Extinction rate of a population with infection, one-way infection and death by isolation

Each site of an infinite chain is empty (0) or holds a particle (1). Strings of adjacent sites change as follows:
1 → 0 at rate 1
10 → 11 and 01 → 11 at rate 0.25 each
10 → 11 at rate 0.5
010 → 000 at rate 0.5
Bound the gap α above the empty state: the supremum of the rates at which the mean particle number decays exponentially from every finite start.

Bounds are rounded outwards (lower ones down, upper ones up). Percentages come from the printed bounds.

Let [w] count the occurrences of a pattern w, with * for any site, and let a prime denote the expected rate of change. Empty sites can be eliminated, as in [10] = [1] − [11]. Then
[1]′ = −0.5[1] − 0.5[111]
[11]′ = [1] − 3[11] + [1*1] − [111]
[1*1]′ = [11] − 3[1*1] + [1**1] + 0.25[1*11] − 0.25[11*1] − [1111]
[111]′ = [11] + [1*1] − 5[111] + 0.75[1*11] + 0.25[11*1] − [1111]

Lower bounds. These equations need not close. It is enough to find a combination F, at least a multiple of the particle number, with F′ ≤ −γF in every finite configuration; then α ≥ γ.
- F = [1] has F′ = −0.5[1] − 0.5[111]. On the configurations 1, 11, 101, 111, 1001, 1011, 1101, 1111, −F′/F is 0.50, 0.50, 0.50, 0.67, 0.50, 0.50, 0.50, 0.75. In general −F′ − 0.5F = 0.5[111] ≥ 0, so α ≥ 0.5.
- F = 30[1] − 2[11] − 2[1*1] − 3[111] = 23[1] + 5[01] + 2[001] + 5[011] has F′ = −17[1] + [11] + [1*1] + 2[111] − 2[1**1] − 2.75[1*11] − 0.25[11*1] + 5[1111]. On the configurations 1, 11, 101, 111, 1001, 1011, 1101, 1111, −F′/F is 0.57, 0.57, 0.57, 0.57, 0.60, 0.63, 0.60, 0.57. In general −F′ − 0.56F = 0.12[1] + 0.08[01] + 0.2[011] + 0.12[101] + 2[1001] + 4.75[1011] + 2.25[1101] ≥ 0, so α ≥ 0.56.

Upper bounds. Ending the process once its particles span more than 3 sites only speeds the decay. The shapes 1, 11, 101, 111 then have the generator G = [[−2.5,1,0,0], [2,−3,0,1], [3,0,−5,1], [0,2,1,−4]]. The vector f = (20, 32, 21, 27) has −Gf = (18, 29, 18, 23) ≤ 0.907f, so α ≤ 0.907. Widths 2, 4, 6, 9, 12 with f optimized give 1.32, 0.724, 0.610, 0.5783, 0.57434 (the last in 4 s).

An F with F′ ≥ −γF likewise gives α ≤ γ. Linear programs over the patterns up to each length, verified in integers, give:
length | α ≥ | α ≤ | seconds
1 | 0.500 | 1.00 | 0.2
2 | 0.500 | 0.814 | 0.2
3 | 0.5680 | 0.647 | 0.2
4 | 0.5726 | 0.605 | 0.2
5 | 0.57358 | 0.589 | 0.4
6 | 0.57376 | 0.5806 | 0.6
8 | 0.57381 | 0.5754 | 9

So 0.57381 ≤ α ≤ 0.57434, a width of 0.092% of the upper bound. Counts of single sites reach 87% of the upper bound.